Glauber dynamics of the Ising model with mixed couplings on the square–octagon lattice

Every site of the square–octagon lattice (each site has 2 square bonds and 1 linking bond) has a spin + or −. A configuration's weight has a factor 1/2 per square bond with equal spins and 10/9 per linking bond with equal spins. At rate 1 each site is redrawn given the rest. Bound the generator's least nonzero decay rate Δ, for all large periodic systems whose sides are multiples of 6 cells.

All bounds and ranges are rounded outwards (lower limits down, upper ones up). The percentage width comes from the printed bounds.

Dobrushin's bound. A one-site difference between two coupled copies heals at rate 1. It spreads to a neighbour no faster than its influence, the total variation by which it changes that neighbour's law. So Δ ≥ 1 − Σ influence. Throughout, outside neighbours are treated as independent, even if shared or adjacent, which only adds cases. A site's law, as one neighbour (the partner) changes, with one row for each value of its odds:
other neighbours | odds +:− without the partner | P(+) if the partner is +, − | influence
square bond:
square +, linking + | 5:9 | 5/23, 10/19 | 135/437
square +, linking − | 9:20 | 9/49, 9/19 | 270/931
square −, linking + | 20:9 | 10/19, 40/49 | 270/931
square −, linking − | 9:5 | 9/19, 18/23 | 135/437
linking bond:
square ++ | 1:4 | 5/23, 9/49 | 38/1127
square +− | 1:1 | 10/19, 9/19 | 1/19
square −− | 4:1 | 40/49, 18/23 | 38/1127
Here 1 − (2·135/437 + 1·1/19) gives Δ ≥ 144/437.

Pairs. Minus the generator is a sum H of projectors hₓ = 1 − (conditional average over site x), which commute unless adjacent, so H² ≥ H + Σ{h,h′} over bonds. Also {h,h′} ≥ −c(h + h′), with c the two sites' maximal correlation given the rest. The largest distinct values:
bond | their odds without each other | joint weights | c²
square | 5:9, 5:9 | [[25,90], [90,81]] | 6075²/(115·171·115·171) = 18225/190969
linking | 1:1, 1:1 | [[10,9], [9,10]] | 19²/(19·19·19·19) = 1/361
So the largest c on each bond equals the largest influence, and this gains nothing on Dobrushin.

Clusters. A semidefinite program shares the products in H² among the bonds and the connected sets of k sites, so that each set's Σb{h,h′} + Σah is ≥ 0 for every boundary. Then Δ ≥ 1 − Σa, summed over the sets that contain a site.
k | shapes | boundary cases | Δ ≥ (each a constant) | Δ ≥ (each a depends on the neighbours) | unknowns in the latter | seconds
2 | 2 | 16 | 0.329 | 0.3518 | 14 | 0.02
3 | 2 | 60 | 0.343 | 0.3560 | 55 | 0.1
4 | 5 | 157 | 0.3551 | 0.3591 | 120 | 1
5 | 6 | 452 | 0.3565 | 0.35951 | 254 | 23
Without the positive products of non-neighbours, k = 5 gives 0.3586.

Upper bound. Δ ≤ ⟨H²⟩/⟨H⟩ for any test function. Take Σεₓuₓ, with u = 1, −1 on +, − and ε changing sign across square bonds only. With dₓ = hₓuₓ, the ratio is 1 + 2Σ_bonds Re(ε*ε′)⟨dd′⟩/Σ_sites |ε|²⟨d²⟩. Each average lies between its extremes over all boundary conditions of a surrounding patch:
patch | ⟨d²⟩ | ⟨dd′⟩ square | ⟨dd′⟩ linking | Δ ≤
6 sites (0.01 s) | 0.776 to 0.781 | 0.232 to 0.234 | −0.0359 to −0.0313 | 0.3659
10 sites (0.01 s) | 0.7782 to 0.779 | 0.2326 to 0.2334 | −0.03204 to −0.03195 | 0.3619
14 sites (0.02 s) | 0.7784 to 0.7789 | 0.23302 to 0.23311 | −0.03202 to −0.03197 | 0.3607
20 sites (0.4 s) | 0.77865 to 0.77875 | 0.23306 to 0.2331 | −0.03201 to −0.03199 | 0.36038
Per cell, the last is 1 + (−8·0.23306 − 4·0.03199)/(4·0.77875). So 0.35951 ≤ Δ ≤ 0.36038, a width of 0.24% of the upper bound.